Testing second-order perturbation theory for a quadratic-plus-quartic potential in two dimensions

A particle in two dimensions has H = −∇² + V with V = r⁴/2 + 3r²/5 (ħ²/2m = 1). E₀ is its lowest energy. Let C be the energy through second order in P = r⁴/2 − 2r²/5. First order is too high and the second-order term is negative, which suggests E₀ ≥ C. Prove or refute this.

Bounds are rounded outwards (lower ones down, upper ones up). Gaps and percentages come from the rounded numbers as printed.

The ground state has no node, so work among radial states. Here ∇²ψ = ψ″ + ψ′/r, with weight r.

Without P the state is φ = e^(−r²/2), at energy 2. Averaging over the normalized φ², ⟨rⁿ⁺²⟩/⟨rⁿ⟩ = (n + 2)/2, so ⟨r²⟩ = 1, ⟨r⁴⟩ = 2, ⟨r⁶⟩ = 6 and ⟨r⁸⟩ = 24. Then the first order is ⟨r⁴/2 − 2r²/5⟩ = 1 − 2/5 = 3/5. The correction gφ solves −∇²g + 2rg′ = −r⁴/2 + 2r²/5 + 3/5, and matching powers gives g = −r⁴/16 − 3r²/20. The second order is
  ⟨g(P − 3/5)⟩ = ⟨−r⁸/32 − r⁶/20 + 39r⁴/400 + 9r²/100⟩ = −3/4 − 3/10 + 39/200 + 9/100 = −153/200
so C = 2 + 3/5 − 153/200 = 367/200 = 1.835.

For real W(r), integrating ‖ψ′ + Wψ‖² by parts gives H = A†A + U, with A = d/dr + W and U = V + div W − W², where div W = W′ + W/r (it is enough to treat ψ that vanish near r = 0). As A†A ≥ 0, E₀ ≥ inf U, and a number lies under U if the difference can be written with no negative term. With W = ar, U = r⁴/2 + (3/5 − a²)r² + 2a, and inf U is largest near a = 1.20. For W = 4r/3,
  div W = 8/3 and W² = 16r²/9
  U = r⁴/2 − 53r²/45 + 8/3
  U − 146/75 = r⁴/2 − 53r²/45 + 18/25 = (1/2)(r² − 6/5)² + r²/45 ≥ 0
so E₀ ≥ 146/75 > 1.9466. That exceeds C, so the claim is true here.

Upper bound. The mean energy of any trial state is at least E₀. The state ψ = e^(−ar²/2) has ⟨rⁿ⁺²⟩/⟨rⁿ⟩ = (n + 2)/(2a), and kinetic energy a. So ⟨H⟩ = a + 1/a² + 3/(5a), which has a minimum near a = 1.42, and a = 3/2 gives E₀ ≤ 3/2 + 4/9 + 2/5 = 211/90 < 2.3445.

A more flexible state does better. Take ψ = (1 + r²/2)φ with φ = e^(−r²), so that ψ′/φ = −r³ − r. Averaging over the normalized φ², ⟨rⁿ⁺²⟩/⟨rⁿ⟩ = (n + 2)/4, so ⟨r²⟩ = 1/2, ⟨r⁴⟩ = 1/2, ⟨r⁶⟩ = 3/4 and ⟨r⁸⟩ = 3/2. Then
  norm = ⟨r⁴/4 + r² + 1⟩ = 1/8 + 1/2 + 1 = 13/8
  kinetic = ⟨r⁶ + 2r⁴ + r²⟩ = 3/4 + 1 + 1/2 = 9/4
  potential = ⟨r⁸/8 + 13r⁶/20 + 11r⁴/10 + 3r²/5⟩ = 3/16 + 39/80 + 11/20 + 3/10 = 61/40
and E₀ ≤ (9/4 + 61/40)/(13/8) = 151/65 < 2.3231.

So 1.9466 ≤ E₀ ≤ 2.3231, a gap of 16% of the zero-point energy. Numerically (uncertified) E₀ ≈ 2.32156. On the same scale the lower bound misses it by 16%, and the upper bounds 2.3445 and 2.3231 by 0.99% and 0.066%. C = 1.835 lies below the numerical E₀ by 21% of that scale.